From density inequalities to an energy bound: W⁴²⁺

W⁴²⁺ (germanium-like tungsten) has 32 electrons and a fixed nucleus, with H = Σᵢ(−½∇ᵢ² − 74/rᵢ) + W (continuum, nonrelativistic, atomic units), where W sums 1/rᵢⱼ over 496 pairs. A state with density ρ has kinetic energy T ≥ K∫ρ^(5/3) with K = 2.235 (Lieb–Thirring, with Frank, Hundertmark, Jex and Nam's constant), and ⟨W⟩ ≥ D(ρ) − C∫ρ^(4/3) with C = 1.68 (Lieb–Oxford), where D is the Hartree energy. Use them to bound W⁴²⁺'s lowest energy E.

Bounds are rounded outwards (lower ones down, upper ones up). Gaps and percentages come from the printed numbers.

The Hartree–Fock determinant [Ar] 3d¹⁰ 4s² 4p² ³P gives E ≤ −14141. It has T = 14142 against K∫ρ^(5/3) = 10450, and a repulsion 229 below its Hartree energy against the allowance C∫ρ^(4/3) = 495 (ρ spherically averaged). So Lieb–Thirring gives away 3692, or 26% of T, and Lieb–Oxford 266.

Without W, Lieb–Thirring gives E ≥ −1.471 × 74² × 32^(1/3) ≥ −25574, where the exact shells give −74²(2/2 + 8/8 + 18/18 + 4/32) ≥ −17113. To keep W, use D(ρ) ≥ ∫Vρ − D(σ), which drops D(ρ − σ) ≥ 0. Here σ is a sum of Gaussians of charges q and radii a, with the potential V = Σq erf(r/a)/r. Then E ≥ 32μ − D(σ) + ∫min[Kρ^(5/3) − Cρ^(4/3) − (74/r − V + μ)ρ], minimized over ρ at each point. With (q, a) = (0.38, 0.0038), (2.3, 0.018), (8.3, 0.056), (21, 0.15) and μ = −110, E ≥ −21985. That is still 4872 below the bare shells.

Instead, apply Lieb–Thirring only to a share ε of T, just to tame the concave term, and keep the rest exact. As f(ρ) = εKρ^(5/3) − Cρ^(4/3) ≥ −C²ρ/(4εK), that costs about εT + 32C²/(4εK) = 14142ε + 10.1/ε, which suggests ε ≈ 0.027. The full bound is best at ε = 0.026, which leaves 32 electrons in h = −0.487∇² − 74/r + V − C²/(0.104K), a shift of about 12.1. Then (q, a) = (1.3, 0.012), (5.9, 0.049), (18.8, 0.15), (6, 0.33) gives D(σ) ≤ 2968.62 (the unrounded sum of self-energies near 56.2, 283, 940, 43.5 and cross terms near 172, 183, 26.7, 793, 120, 351) and, per electron, the lower bounds 1s² −2463.46, 2s² −471.02, 2p⁶ −454.21, 3s² −167.74, 3p⁶ −160.28, 3d¹⁰ −146.73, 4s² −88.34, 4p² −85.15, so E ≥ −11705.66 − 2968.62 ≥ −14675.

A better line under f is a tangent to its convex envelope g, taken at the local value of σ: f(ρ) ≥ g(σ) + g′(σ)(ρ − σ). For ε = 0.035, g = f above ρ = (C/(2εK))³ = 1238, where the determinant has about 8.7 electrons. Now h = −0.4825∇² − 74/r + V + g′(σ), with (q, a) = (0.17, 0.0061), (1.2, 0.014), (5.9, 0.05), (18.9, 0.15), (5.9, 0.33). The tables give its terms at a few radii (adding V's parts as rounded), and then its filled levels beside the unscreened ones.

r | σ | V | g′(σ)
0.01 | 65500 | 17 + 83 + 131 + 142 + 20 = 393 | 122
0.02 | 18400 | 8 + 57 + 126 + 141 + 20 = 352 | 31.7
0.05 | 4050 | 3 + 24 + 99 + 137 + 20 = 283 | −2.58
0.1 | 827 | 2 + 12 + 59 + 124 + 20 = 217 | −9.02
0.2 | 190 | 0.8 + 6.0 + 29.5 + 88.9 + 18.0 = 143.2 | −9.02
0.5 | 2.98 | 0.3 + 2.4 + 11.8 + 37.8 + 11.4 = 63.7 | −9.02
1 | 0.00303 | 0.2 + 1.2 + 5.9 + 18.9 + 5.9 = 32.1 | −9.02

subshell | electrons | −74²/(1.93n²) | determinant's orbital energy | level ≥
1s | 2 | −2837 | −2436 | −2408.67
2s | 2 | −709 | −466 | −464.86
2p | 6 | −709 | −449 | −450.36
3s | 2 | −315 | −161 | −164.33
3p | 6 | −315 | −153 | −157.45
3d | 10 | −315 | −139 | −144.65
4s | 2 | −177 | −77.6 | −85.27
4p | 2 | −177 | −74.6 | −82.27

With D(σ) ≤ 2986.43 (the unrounded sum of self-energies near 1.89, 41.0, 278, 950, 42.1 and cross terms near 15.1, 22.5, 24.1, 3.43, 154, 170, 24.2, 796, 118, 347) and ∫[σg′(σ) − g(σ)] ≤ 109.64, E ≥ −11504.16 − 2986.43 − 109.64 ≥ −14601. Other shares, with σ refitted, give:

ε | constant shift: E ≥ | tangent: E ≥ | gain
0.009 | −15164 | −15163 | 1
0.02 | −14704 | −14677 | 27
0.07 | −15106 | −14690 | 416
0.1 | −15562 | −14804 | 758

Evaluating each step in the determinant splits the gap (uncertified):

step | constant, ε = 0.026 | tangent, ε = 0.035
Lieb–Oxford | 266.0 | 266.0
Lieb–Thirring on εT | 96.0 | 129.2
replacing f by a line | 165.6 | 59.4
D(ρ − σ) | 0.5 | 0.5
the rest (orbital relaxation, mesh and rounding) | 5.9 | 4.9

The pointwise, constant and tangent bounds miss the determinant by 55%, 3.8% and 3.3% of its energy. In the last, Lieb–Oxford causes 58% of the gap. The bound −14601 closes 85% of the bare shells' gap. Onsager's smearing, which needs no share of T, gives the best bound, E ≥ −14355. The pointwise, constant and tangent bounds took 1, 1 and 7 seconds, but the constant one started from the σ of Onsager's bound, which took 5.